Casimir inequalities for a spin-1 Heisenberg strip with three sites, one square and one pendant spin per cell

Each cell n ∈ ℤ has spins aₙ, bₙ and cₙ of length 1 (ħ = 1), and

H = Σₙ [2 aₙ·bₙ + aₙ·cₙ + cₙ·aₙ₊₂ + aₙ·aₙ₊₁].

Bound the ground-state energy per cell, e, in exact rationals by adding angular momenta.

Bounds and percentage ranges are rounded outwards (lower ends down, upper ends up). The gap and percentages come from the printed bounds.

Averaged over n, let x = ⟨aₙ·bₙ⟩, y = ⟨aₙ·cₙ + cₙ·aₙ₊₂⟩/2 and z = ⟨aₙ·aₙ₊₁⟩, so that e = 2x + 2y + z. A block here is two groups of spins, with one coupling inside each and one between them. The pairs in a group of total length A add up to [A(A + 1) − Σs(s + 1)]/2, and groups of lengths A ≥ B have a scalar product in [−B(A + 1), AB]. A block's lowest level, averaged over its images under the lattice's symmetries, is a linear inequality on the means, and a linear program combines these.

Single bonds give x ≥ −2, y ≥ −2 and z ≥ −2, so e ≥ −4 − 4 − 2 = −10.

Blocks of three spins:
- a₁·(b₁ + c₁) ≥ −1×(2 + 1), so x + y ≥ −3 (the last optimum had −4).
- a₁·(b₁ + a₂) ≥ −1×(2 + 1), so x + z ≥ −3 (was −4).
- c₁·(a₁ + a₃) ≥ −1×(2 + 1), so y ≥ −3/2 (was −2).
Then e = (x + y) + (x + z) + y ≥ −3 − 3 − 3/2 = −15/2 = −7.5. An optimal point is x = −3/2, y = −3/2, z = −3/2.

Blocks of four spins:
- a₃·(c₁ + b₃ + c₃) ≥ −1×(3 + 1), so x + 2y ≥ −4 (was −9/2).
Then e = (x + 2y) + (x + z) ≥ −4 − 3 = −7. An optimal point is x = −2, y = −1, z = −1. Such blocks of five or six gain nothing in x, y and z alone.

All two-group blocks of up to six among nine consecutive spins (ordered a₁, b₁, c₁, a₂, …), with 18 unknowns, stay at −7.

From above, take products of blocks in which two groups at full length are coupled to their least total spin. The projection theorem gives the moments, and a bond between blocks has their product. Periods of 1, 2 and 3 cells were searched.
- Single spins, repeated every two cells: point a₁, b₂, c₂ up and b₁, c₁, a₂ down. Then x = −1, y = −1 and z = −1, so e ≤ −5.
- Pairs: nothing lower was found.
- Up to five spins, repeated every two cells: couple b₁ + c₁ (spin 2) with a₁ to total spin 1, pointing up, so that, for example, ⟨a₁·b₁⟩ = −3/2, ⟨bᶻ₁⟩ = 3/4 and ⟨aᶻ₁⟩ = −1/2; likewise b₂ + c₂ with a₂, pointing down. Then x = −3/2, y = (−2×3/2 − 2×3/8)/4 = −15/16 and z = −1/4, so e ≤ −41/8 = −5.125.

Numerically, weighted clusters of 8 spins certify e ≥ −6.271 (0.2 s for the best cluster tried), and a matrix-product state of bond dimension 32 certifies e ≤ −6.126 (1 s). The gap between the rational bounds −7 and −41/8 is 1.88, about 31% of |e| ≈ 6.126. By the numerical bounds, the rational lower bound's own error is 38 to 47% of that gap.

The matrix-product state has x = −1.505, y = −1.112 and z = −0.891 (uncertified). Its excess over −7 is the sum of each inequality's slack times its multiplier:

inequality | slack | multiplier | product
x + 2y ≥ −4 | 0.271 | 1 | 0.271
x + z ≥ −3 | 0.604 | 1 | 0.604

These products, from the rounded means, add up to 0.875.

With coupling J on the y and z bonds, e = 2x + 2Jy + Jz. Other blocks then matter too:
- a₂·(a₁ + b₂ + c₂ + a₃) ≥ −1×(4 + 1), so x + y + 2z ≥ −5.
- a₃·(c₁ + a₂ + b₃ + c₃) ≥ −1×(4 + 1), so x + 2y + z ≥ −5.
- a₃·(c₁ + a₂ + c₃) ≥ −1×(3 + 1), so 2y + z ≥ −4.

J | optimal x, y, z | e ≥
0 to 2 | −2, −1, −1 | −4 − 3J
2 to 8 | −1, −3/2, −1 | −2 − 4J